Free energy of the two-species Widom–Rowlinson gas on the stacked dice lattice

The infinite stacked dice lattice has sites A, B and C in each cell (x,y,z). The bonds are A–A(0,0,1), A–B, A–B(−1,0,0), A–B(0,−1,0), B–B(0,0,1), B–C, B–C(−1,0,0), B–C(0,−1,0), C–C(0,0,1) and their translates, where a bare letter means cell 0. Each site is empty (0, with n = 0) or holds a particle a or b (n = 1). cᵢⱼ is 1 for two particles of different species and otherwise 0. The Boltzmann weight has a factor (1 − cᵢⱼ) for each bond and (1/3)^nᵢ for each site. Z sums these weights on a box of N sites with free boundaries. Bound p = lim (ln Z)/N, which is −βf per site.

Bounds are rounded outwards (lower ones down, upper ones up). Gaps and percentages come from the printed numbers.

Give the states 0, a, b independent probabilities (3/4, 1/4, 0) on every site, which breaks no exclusion. By Gibbs–Bogoliubov, p is at least any state's entropy plus its mean log weight, here 0.5623 + (1/4) ln(1/3), so p ≥ 0.2876.

Order the sites by z, then y, then x, then letter, and write the weight as a product of one factor W per site, which depends on that site and on a few earlier ones, its shield. Summing over the last site turns its W into a number R(shield), and so on backwards, so each site multiplies Z by between min R and max R. Moving a positive factor from some sites in one W to their translates in another leaves p unchanged, and can make R more even. Each site is numbered 0, and its shield 1, 2, … is the first k of its list, but always includes those before the semicolon, with which it interacts.
A: B(−1,0,0), B(0,−1,0), A(0,0,−1); C(−1,0,0), C(0,−1,0), B(0,0,−1), B(1,−1,0), C(0,0,−1), A(0,1,−1)
B: A, C(−1,0,0), C(0,−1,0), B(0,0,−1); B(1,−1,0), C(0,0,−1), A(0,1,−1), A(1,0,−1), C(1,−1,0)
C: B, C(0,0,−1); C(1,−1,0), B(0,1,−1), B(1,0,−1), A(1,1,−1), B(1,−1,0), B(2,−1,0), C(0,1,−1)
Shield states are listed up to permuting the species. States that break an exclusion within the shield cannot occur, and are left out.

With nothing moved, only the sites that interact with site 0 matter.
A: W = (1 − c₀₁)(1 − c₀₂)(1 − c₀₃) · (1/3)^n₀, so R(000) = 1 + 2×1/3 = 5/3, R(0ab) = R(a0b) = R(aab) = R(ab0) = R(aba) = R(abb) = 1, and otherwise R = 4/3.
B: W = (1 − c₀₁)(1 − c₀₂)(1 − c₀₃)(1 − c₀₄) · (1/3)^n₀, so R(0000) = 1 + 2×1/3 = 5/3, R(000a) = R(00a0) = R(00aa) = R(0a00) = R(0a0a) = R(0aa0) = R(0aaa) = R(a000) = R(a00a) = R(a0a0) = R(a0aa) = R(aa00) = R(aa0a) = R(aaa0) = R(aaaa) = 1 + 1/3 = 4/3, and otherwise R = 1.
C: W = (1 − c₀₁)(1 − c₀₂) · (1/3)^n₀, so R(00) = 1 + 2×1/3 = 5/3, R(0a) = R(a0) = R(aa) = 1 + 1/3 = 4/3, R(ab) = 1.
Hence 1 × 1 × 1 ≤ e^(3p) ≤ 5/3 × 5/3 × 5/3, and 0.000 ≤ p ≤ 0.511.

At k = 2, move factors from 3 of A to 0 of A; 2 of A to 0 of B; 1 of B to 0 of A; 4 of B to 0 of B; 2 of B to 0 of C and 1 of C to 0 of B.
A: W = (1 − c₀₁)(1 − c₀₂)(1 − c₀₃) · (1/3)^n₀ · (7/8)^(n₀ − n₂ − n₃) · (12/13)^n₀, so R(000) = 1 + 2×7/26 = 20/13, R(0aa) = R(aaa) = 64/49 + 32/91 = 1056/637, R(0ab) = R(aab) = R(aba) = R(abb) = 64/49, R(a00) = 1 + 7/26 = 33/26, R(a0b) = R(ab0) = 8/7, and otherwise R = 132/91.
B: W = (1 − c₀₁)(1 − c₀₂)(1 − c₀₃)(1 − c₀₄) · (1/3)^n₀ · (7/8)^n₀ · (13/12)^(−n₀ + n₁ + n₂ + n₄) · (3/4)^n₀. The 41 sums run from R(00ab) = 1.083 to R(aa0a) = 1.271 + 0.257 = 1.528.
C: W = (1 − c₀₁)(1 − c₀₂) · (1/3)^n₀ · (12/13)^n₀ · (4/3)^n₁, so R(00) = 1 + 2×4/13 = 21/13, R(0a) = 1 + 4/13 = 17/13, R(a0) = R(aa) = 4/3 + 16/39 = 68/39, R(ab) = 4/3.
Hence, rounding outwards, 8/7 × 1.083 × 17/13 ≤ e^(3p) ≤ 1056/637 × 1.529 × 68/39, and 0.160 ≤ p ≤ 0.496.

At k = 5, move factors from 3 of A to 0 of A; 4 of B to 0 of B; 2 of B to 0 of C; 2 of C to 0 of C; 2,4 of B to 0,5 of C; 1,2 of A to 0,5 of B and 1,3 of B to 0,5 of A.
A: With the exclusion already obeyed on 1–4 and 2–5, W = (1 − c₀₁)(1 − c₀₂)(1 − c₀₃) · (1/3)^n₀ · (5/6)^(c₀₅ − c₁₂ + n₀ − n₃). The 74 sums run from R(0ab00) = 6/5 to R(00000) = 1 + 2×5/18 = 14/9.
B: With the exclusion already obeyed on 3–5, W = (1 − c₀₁)(1 − c₀₂)(1 − c₀₃)(1 − c₀₄) · (1/3)^n₀ · (5/6)^(c₀₅ − c₁₃ + n₀ − n₂ + n₂n₄ − n₄). The 95 sums run from R(00ab0) = 6/5 to R(00000) = 1 + 2×5/18 = 14/9.
C: With the exclusion already obeyed on 2–4 and 2–5, W = (1 − c₀₁)(1 − c₀₂) · (1/3)^n₀ · (5/6)^(2n₀ − n₀n₅ − n₂). The 77 sums run from R(ab000) = 6/5 to R(0000a) = 1 + 2×5/18 = 14/9.
Hence 6/5 × 6/5 × 6/5 ≤ e^(3p) ≤ 14/9 × 14/9 × 14/9, and 0.182 ≤ p ≤ 0.442.

Next, arbitrary moved factors are optimized for each side separately, the lower one by a local search. The upper bound is then the Markov entropy decomposition, which replaces the entropy per site by that of a site given its shield. Gaps are relative to Δ ≈ 0.360, the midpoint of the best bounds.
k | shield states | p ≥ | p ≤ | gap/Δ | time
2 | 60 | 0.342 | 0.438 | 27% | 0.3 s
3 | 69 | 0.342 | 0.422 | 22% | 0.3 s
4 | 105 | 0.344 | 0.421 | 21% | 0.4 s
5 | 246 | 0.347 | 0.398 | 14% | 0.6 s
6 | 551 | 0.349 | 0.384 | 9.7% | 0.8 s
7 | 1,321 | 0.349 | 0.378 | 8.1% | 3 s
8 | 3,260 | 0.349 | 0.371 | 6.1% | 12 s
9 | 8,068 | 0.349 | 0.370 | 5.8% | 41 s

Adding C(0,−1,0) for A, B(1,−1,0) for B and B(1,0,−1) for C at k = 5 divides the gap by 1.5, while adding A(0,1,−1) for A, C(1,−1,0) for B and C(0,1,−1) for C at k = 9 removes 4.5% of it. The Bethe approximation, 0.3607, is not excluded by the bounds. At k = 6, the upper bound is 0.511 with nothing moved, 0.438 with one-site factors, 0.386 with pairs and 0.384 with triples, as with all factors.

The local distribution that attains the k = 9 upper bound has, uncertified, ⟨nᵢ⟩ = 0.251, against 0.250 in the product state. With the weight (1/3)^(nᵢ) changed to w^(nᵢ), w = 2/9 gives p ≤ 0.279 and w = 1/2 gives p ≤ 0.484. As p is convex in ln w, with slope ⟨nᵢ⟩, chords to p ≥ 0.349 prove 0.17 ≤ ⟨nᵢ⟩ ≤ 0.34, averaged over sites. For the entropy s = p − ⟨nᵢ⟩ ln(1/3) that means 0.53 ≤ s ≤ 0.75, out of ln 3 = 1.099.